Free energy of the spin-½ Heisenberg antiferromagnet in a field on the dice lattice at T = 4

The infinite dice lattice has sites A, B and C in each cell (x,y). The bonds are A–B, A–B(−1,0), A–B(0,−1), B–C, B–C(−1,0), B–C(0,−1) and their translates, where a bare letter means cell 0. Each site has Pauli matrices σ = (X, Y, Z), and H is the sum of σᵢ·σⱼ over bonds and −Zᵢ over sites. Bound f = −T ln tr e^(−H/T) per site.

Bounds are rounded outwards (lower ones down, upper ones up). Gaps and their scale Δ come from the printed numbers, and Δ is rounded up.

Cover the lattice with copies of a tile of N sites. The product of their Gibbs states gives Nf ≤ −T ln tr e^(−H_tile/T) + ⟨cut bonds⟩ (Gibbs–Bogoliubov). For a lower bound, put bonds related by H's symmetries in one class, and divide each coupling in the tile by the share of its class that the tiles keep. H is then the mean of that tiling's symmetric images, and as f is concave in H, Nf is at least the scaled tile's free energy.

The tile 1 = A, 2 = B, 3 = C has these levels, with Sᶻ = ΣZᵢ/2.
total spin 1/2: −4, 0
total spin 3/2: 2
These are without the field, which adds −2 Sᶻ.
The trace is e^(5/4) + e^(3/4) + 2e^(1/4) + 2e^(−1/4) + e^(−3/4) + e^(−5/4) ≈ 10.492, and the cut bonds add 0.0840, so f ≤ −3.1061. Scaling 1–2, 2–3 by 3 makes the trace e^(13/4) + e^(11/4) + e^(1/4) + e^(−1/4) + e^(−3/4) + … ≈ 44.534, so f ≥ −5.0617.

The tile 1 = B(0,−1), 2 = C(0,−1), 3 = A, 4 = B, 5 = C, 6 = A(0,1), repeated by (1,0) and (0,2), has these levels.
total spin 0: −8, −3 − √17, −4, 0, −3 + √17
total spin 1: the characteristic polynomial has the factor E³ + 8E² − 20E − 32, and the levels are −9.719, −4 (×3), −1.148, 0 (×2), 2, 2.867
total spin 2: −2√5, 0, 2, 4, 2√5
total spin 3: 6
These are without the field, which adds −2 Sᶻ.
With them unrounded, the trace is e^(2.93) + e^(2.43) + e^(2.12) + e^(2) + e^(1.93) + … ≈ 132.18, and the cut bonds add 0.1049, so f ≤ −3.2386. Scaling 1–2, 1–3, 2–4, 3–4, 4–5, 4–6 by 2 makes the trace e^(5.36) + e^(4.86) + e^(4.36) + e^(4) + e^(3.56) + … ≈ 675.1, so f ≥ −4.3433.

These are the bounds from the most compact tiles found, with times that leave out that search.
N | bonds kept | f ≥ | f ≤ | time
3 | 2 of 6 | −5.0617 | −3.1061 | 0.02 s
6 | 6 of 12 | −4.3433 | −3.2386 | 0.03 s
9 | 11 of 18 | −4.1001 | −3.3309 | 0.1 s
12 | 16 of 24 | −3.9980 | −3.3733 | 4 s

Now order the sites by y, then x, then letter. Give each a shield, a few earlier sites, and let h be its bonds to earlier sites plus its field. By strong subadditivity, f is at least the mean over sites of ⟨h⟩ − T[S(site and shield) − S(shield)]. Each term alone is at least −T ln λmax(R), where R is e^(−h/T) traced over the site.
A has the earlier neighbours B(−1,0), B(0,−1), and R has eigenvalues 2.063, 2.397, 2.690, 2.994. Its shield then grows by C(−1,0), C(0,−1), B(1,−1).
B has the earlier neighbours A, C(−1,0), C(0,−1), and R has eigenvalues 2.152 (×2), 2.434 (×2), 2.815, 3.123, 3.445, 3.779. Its shield then grows by B(1,−1), C(1,−1).
C has the earlier neighbour B, and R has eigenvalues 2.152, 2.434. Its shield then grows by C(1,−1), B(2,−1), B(1,−1), C(2,−1).
So −(4/3) ln(2.994 × 3.779 × 2.434) gives f ≥ −4.43. The Markov entropy decomposition instead minimizes that mean over density matrices that agree wherever their images under H's symmetries overlap, with shields grown to k sites. Its gap to the best tiling's f ≤ −3.3733 is given relative to Δ = 0.922, the most that the best lower bound lets f lie below −T ln 2.
k | unknown averages | f ≥ | gap/Δ | time
1 | 30 | −3.9511 | 63% | 0.2 s
2 | 36 | −3.8634 | 53% | 0.1 s
3 | 82 | −3.7978 | 46% | 0.2 s
4 | 264 | −3.6981 | 35% | 0.6 s
5 | 1239 | −3.6942 | 35% | 8 s

These are some uncertified averages in the density matrices that attain those bounds, with a dash where none of them holds the sites.
average | k = 1 | k = 2 | k = 5
⟨XX⟩ on A, B | −0.363 | −0.341 | −0.291
⟨ZZ⟩ on A, B | −0.363 | −0.342 | −0.302
⟨Z⟩ on A | 0.192 | 0.208 | 0.240
⟨Z⟩ on B | −0.057 | −0.070 | −0.101
⟨ZZ⟩ on B(−1,0), B(0,−1) | 0.325 | 0.324 | 0.122
⟨ZZ⟩ on A, C(−1,0) | 0.348 | 0.307 | 0.162
⟨ZZ⟩ on C(−1,0), C(0,−1) | 0.348 | 0.178 | 0.128
⟨ZZ⟩ on B, C(1,−1) | – | −0.336 | −0.088

With translations as the only lattice symmetry, k = 3 gives −3.8401. For comparison, the high-temperature series −T ln 2 − (7/2)T⁻¹ − (5/12)T⁻³ is no bound. It is set beside the bounds on f here.
T | k = 3 ≥ | tiles ≤ | series
16 | −11.330 | −11.244 | −11.309
8 | −6.035 | −5.850 | −5.983
4 | −3.798 | −3.373 | −3.654
2 | −3.310 | −2.531 | −3.188
1 | −3.390 | −2.516 | −4.610